Josephson array at offset charge 1/2 on the body-centred tetragonal lattice: moment bootstrap

On the infinite body-centred tetragonal lattice (square layers, each site above the centre of a square), each site has a phase θ and an integer charge n = −i∂/∂θ. A site has 4 in-plane bonds and 8 interlayer bonds. With ν = n − 1/2 and θ_ij = θ_i − θ_j,
H = ½ Σ ν_i² − 0.05 Σ_in-plane cos θ_ij − 0.025 Σ_interlayer cos θ_ij.
Bound the ground-state energy per site, e.

Bounds and proved ranges are rounded outwards (lower ends down, upper ends up). Gaps come from the rounded bounds.

A first lower bound is an uncertainty relation. Let C + iS = 0.05 Σ_in-plane exp i(θ − θ_j) + 0.025 Σ_interlayer exp i(θ − θ_j) around a site, so that C² + S² ≤ 0.16. For A = ν − i(3/4)S, A†A ≥ 0 reads ν² ≥ ¾C − (9/16)S². A site's energy is at least ½ν² − ½C ≥ (9/32)C² − (1/8)C − 0.045, so e ≥ −53/900. Using instead ν² ≥ 1/4 and C ≤ 0.4 gives −0.075.

Trial states give the upper bounds 0.0643 from a mean-field product with ⟨n⟩ = 0.50 and |⟨exp iθ⟩| = 0.60; 0.0637 from a product of clusters of 4 sites.

The bootstrap works with the moments of a large periodic lattice's ground state, which stays a ground state when averaged over the space group, complex conjugation, the global phase and (θ, ν) → (−θ, −ν). Let 1 be a neighbour of site 0 across an in-plane bond and 2 be a neighbour across an interlayer bond, with a prime for another such neighbour, and average over the choices. Products are Weyl-ordered. Then
e = ½⟨ν²⟩ − 0.1⟨cos(θ₀ − θ₁)⟩ − 0.1⟨cos(θ₀ − θ₂)⟩.
Minimizing this under constraints that the ground state obeys gives a lower bound. For any operators O, the matrix ⟨O†O′⟩ is positive (positivity), and ⟨[H, O]⟩ = 0 (stationarity). As no O can lower the energy, the matrix G(O, O′) = ½⟨O†[H, O′] + O′†[H, O]⟩ is positive too (stability). For example,
⟨[H, ν₀ exp i(θ₀ − θ₁)]⟩ = −0.025 − 0.075⟨cos(θ₁ − θ₁′)⟩ − 0.1⟨cos(θ₁ − θ₂)⟩ − ⟨ν₀ν₁ cos(θ₀ − θ₁)⟩ + ⟨ν₀² cos(θ₀ − θ₁)⟩ + 0.025⟨cos(2θ₀ − 2θ₁)⟩ + 0.075⟨cos(2θ₀ − θ₁ − θ₁′)⟩ + 0.1⟨cos(2θ₀ − θ₁ − θ₂)⟩ = 0
⟨[H, ν₀ exp i(θ₀ − θ₂)]⟩ = −0.0125 − 0.1⟨cos(θ₁ − θ₂)⟩ − 0.0875⟨cos(θ₂ − θ₂′)⟩ − ⟨ν₀ν₂ cos(θ₀ − θ₂)⟩ + ⟨ν₀² cos(θ₀ − θ₂)⟩ + 0.0125⟨cos(2θ₀ − 2θ₂)⟩ + 0.1⟨cos(2θ₀ − θ₁ − θ₂)⟩ + 0.0875⟨cos(2θ₀ − θ₂ − θ₂′)⟩ = 0
G(ν, ν) = 0.1⟨cos(θ₀ − θ₁)⟩ + 0.1⟨cos(θ₀ − θ₂)⟩
G(exp(iθ), exp(iθ)) = 1/2
G(ν exp(iθ), ν exp(iθ)) = 1/8 + (3/2)⟨ν²⟩ + 0.1⟨cos(θ₀ − θ₁)⟩ + 0.1⟨cos(θ₀ − θ₂)⟩
G(exp(iθ), ν exp(iθ)) = 1/4 + ⟨ν²⟩

The first rung is positivity for the operators 1, ν₀, and ν_j and exp ±iθ_0j for the 12 neighbours j of site 0. Later rungs add stationarity and stability, which grow with the moments in use, and these groups of operators (not counting any that the first rung has):
phases (13 operators): exp iθ within one step
doubles (24 operators): exp 2iθ_ij on bonds at site 0
kicks (74 operators): exp iθ_i times 1, ν_i, ν_j or exp iθ_ij on the same bonds
currents (48 operators): ν_i exp ±iθ_ij there
integers: ⟨O†N(N − 1)O′⟩ is positive for phase factors O, as N = n₀ or n₀ + n_j is a whole number
Each dual certificate is checked in interval arithmetic. Its residual is controlled by a priori bounds from ⟨ν²⟩ ≤ 0.66, which holds because e is at most the energy of n = 0.

Each row keeps the earlier constraints. Where there was a choice, the first column shows the gap that each candidate would leave, and the best was taken. Gaps to 0.0637 are relative to the best trial state's gain over the state n = 0, which is 1/8 − 0.0637 = 0.0613.
gap if added | added | moments | largest matrix | e ≥ | gap | seconds (other candidates excluded)
– | first rung | 28 | 38 | −0.0294 | 152% | 0.03
phases 152%, doubles 142%, kicks 118%, currents 118%, integers 85%, stationarity 152%, stability 152% | integers | 309 | 38 | 0.0118 | 85% | 0.1
phases 85%, doubles 69%, kicks 30%, currents 34%, stationarity 85%, stability 85% | kicks | 350 | 74 | 0.0451 | 30% | 0.3
phases 30%, doubles 30%, currents 22%, stationarity 28%, stability 30% | currents | 359 | 86 | 0.0504 | 22% | 0.4
phases 22%, doubles 21%, stationarity 22%, stability 22% | doubles | 370 | 110 | 0.0507 | 21% | 0.3
phases 21%, stationarity 21%, stability 21% | stability | 1146 | 110 | 0.0507 | 21% | 11
phases 21%, stationarity 19% | stationarity | 1146 | 110 | 0.0518 | 19% | 9
– | phases | 1146 | 110 | 0.0518 | 19% | 9
The last rung has 89 stationarity equations. Its gap is 116% without integers, 24% without currents, 21% without stability, 21% without stationarity, 20% without kicks, 20% without doubles and still 19% without phases.

Some optimal moments of the first and last rungs follow. They are uncertified, and quantities at an optimum use their unrounded values. Extremizing a moment on the last rung, with the energy held below the best trial state's, proves a range for it. A dash marks a first-rung moment that isn't in e, or a range that wasn't calculated.
moment | first rung | last rung | proved range
⟨ν²⟩ | 0.060 | 0.267 | 0.254 to 0.308
⟨cos(θ₀ − θ₁)⟩ | 0.32 | 0.42 | 0.28 to 0.47
⟨cos(θ₀ − θ₂)⟩ | 0.28 | 0.40 | 0.23 to 0.46
⟨ν₀ν₁⟩ | – | −0.028 | –
⟨cos(2θ₀ − 2θ₁)⟩ | – | 0.008 | –
At the last optimum, G(exp(iθ), ν exp(iθ))² ≤ G(exp(iθ), exp(iθ)) G(ν exp(iθ), ν exp(iθ)) reads 0.517² ≤ 0.500 × 0.608. In all, 0.0518 ≤ e ≤ 0.0637.

With integers, kicks, currents, doubles and stability added, at other Josephson couplings:
factor | e ≥ | trial state's e | ⟨ν²⟩
1/4 | 0.1083 | 0.1118 | 0.249 to 0.263
1/2 | 0.0904 | 0.0972 | 0.249 to 0.280
2 | −0.044 | −0.019 | 0.25 to 0.42
4 | −0.267 | −0.227 | 0.32 to 0.59